Enclosing the natural occupation numbers of triplet SeO

SeO has a bond of 1.65 Å, with z pointing from Se to O. Ĥ is the Coulomb Hamiltonian of 12 electrons (30 more are frozen) in 8 orbitals: 8σ² 9σ² 10σ² 4π⁴ 5π² of Hartree–Fock (ROHF) in cc-pVTZ, and the virtual combination closest to the STO-3G space. Its rounded integrals define a finite-basis problem, not the continuum one. Energies are in mEh, with totals counted from E(ROHF) = −2474.713 Eh. The spin-averaged Fock levels are 8σ −1317 (76% on O), 9σ −847 (73% on Se), 10σ −547 (58% on O), 4π −526 (69% on O), 5π −190 (71% on Se) and 11σ 340 (61% on Se). Percentages are uncertified weights of orbitals on atoms and, below, of vectors in excitations i → a of the ROHF determinant (only the largest are listed).

ψ is the lowest of 96 ³A₂ states (in C₂v), and n₁ ≥ … ≥ n₈ are the eigenvalues of its spin-summed one-electron density matrix. Given sharp floors L under its energy and β under the next level, bound them from the energies E and occupations of trial states φ: Ritz vectors in the Hartree–Fock determinant's Krylov spaces. Bounds are rounded outwards. Widths are taken from the printed bounds; other table entries, intermediate steps and diagnostics use unrounded values.

The margin (±) from Weyl's inequality is rounded up.

The second ³A₂ level (96% 4π → 5π), rounded down, is β = 74. A verified Cholesky factorization of Ĥ − β plus a rank-one term proves that only ψ lies below it (this step needs the whole matrix, and is not timed below). A converged Temple bound gives L ≈ −65.871. By Eckart, the angle between φ and ψ has sin²θ ≤ (E − L)/(β − L). Half of any orbital's occupation is a probability, sin²α, and no measurement separates two states by more than their angle, so α moves by at most θ. By min–max this holds for each n_k.

Krylov 4 lies 2.6143 above L, so θ ≤ arcsin √(2.6143/139.871) ≈ 0.1372. Its n₈ = 0.0550 has α = 0.1665, so ψ's lies between 2 sin²(0.1665 − θ) and 2 sin²(0.1665 + θ), in [0.001, 0.179]. Its n₅ = 1.9504 has α = 1.4127, so ψ's lies between 2 sin²(1.4127 − θ) and 2 sin²(1.4127 + θ), in [1.830, 2]. Weyl's inequality with the trace distance gives only n₈ = 0.0550 ± 0.274, which does not even prove it positive. The last column divides by the uncertified true n₈ = 0.0488.
φ | dimension | ms to find φ | E − L | θ ≤ | true θ (uncertified) | n₅ of φ | of ψ | n₈ of φ | of ψ | width/n₈
ROHF | 1 | <0.1 | 65.9 | 0.757 | 0.27 | 2 | [1.058, 2] | 0 | [0, 0.942] | 19
Krylov 2 | 2 | 0.4 | 13.3 | 0.314 | 0.16 | 1.9643 | [1.626, 2] | 0.0413 | [0, 0.390] | 8.0
Krylov 4 | 4 | 0.8 | 2.61 | 0.138 | 0.097 | 1.9504 | [1.830, 2] | 0.0550 | [0.001, 0.179] | 3.6
Krylov 6 | 6 | 1 | 0.599 | 0.0656 | 0.042 | 1.9559 | [1.909, 1.987] | 0.0501 | [0.017, 0.100] | 1.7
Krylov 8 | 8 | 1 | 0.0622 | 0.0211 | 0.011 | 1.9568 | [1.943, 1.969] | 0.0485 | [0.036, 0.063] | 0.55
Krylov 12 | 12 | 2 | 0.000157 | 0.00106 | 0.00045 | 1.9566 | [1.9559, 1.9573] | 0.0488 | [0.0481, 0.0495] | 0.029

With Krylov 12's θ ≤ 0.00106:
occupation | φ's natural orbital | in φ | α | in ψ
n₁ | 91% 8σ | 1.9990 | 1.5489 | [1.99894, 1.99913]
n₂ | 100% 9σ | 1.9973 | 1.5339 | [1.99711, 1.99744]
n₃, n₄ | 100% 4π | 1.9613 | 1.4312 | [1.9606, 1.9619]
n₅ | 91% 10σ | 1.9566 | 1.4229 | [1.9559, 1.9573]
n₆, n₇ | 100% 5π | 1.0379 | 0.8043 | [1.0357, 1.0400]
n₈ | 100% 11σ | 0.0488 | 0.1568 | [0.0481, 0.0495]

Between 0.02 and 1.98, a common rule for choosing active orbitals, lie n₃ to n₈, and provably no others. Lowering L by 0.1 would widen n₈ to [0.033, 0.067], by 1 to [0.010, 0.115] and by 10 to [0, 0.330].

Varying Se–O, with new orbitals, Krylov 12 gives:
Se–O | E − L | β − L | θ ≤ | n₅ of φ | of ψ | n₈ of φ | of ψ
1.65 Å | 0.000157 | 140 | 0.00106 | 1.9566 (10σ) | [1.9559, 1.9573] | 0.0488 (11σ) | [0.0481, 0.0495]
1.90 Å | 0.00141 | 81 | 0.00418 | 1.9194 (10σ) | [1.9160, 1.9227] | 0.0873 (11σ) | [0.0838, 0.0908]
2.20 Å | 0.0364 | 36 | 0.0321 | 1.8324 (10σ) | [1.795, 1.867] | 0.1753 (11σ) | [0.140, 0.214]
2.60 Å | 0.663 | 6 | 0.332 | 1.5751 (10σ) | [0.949, 1.957] | 0.4286 (11σ) | [0.044, 1.055]

So n₈ rises at each step up to 2.20 Å.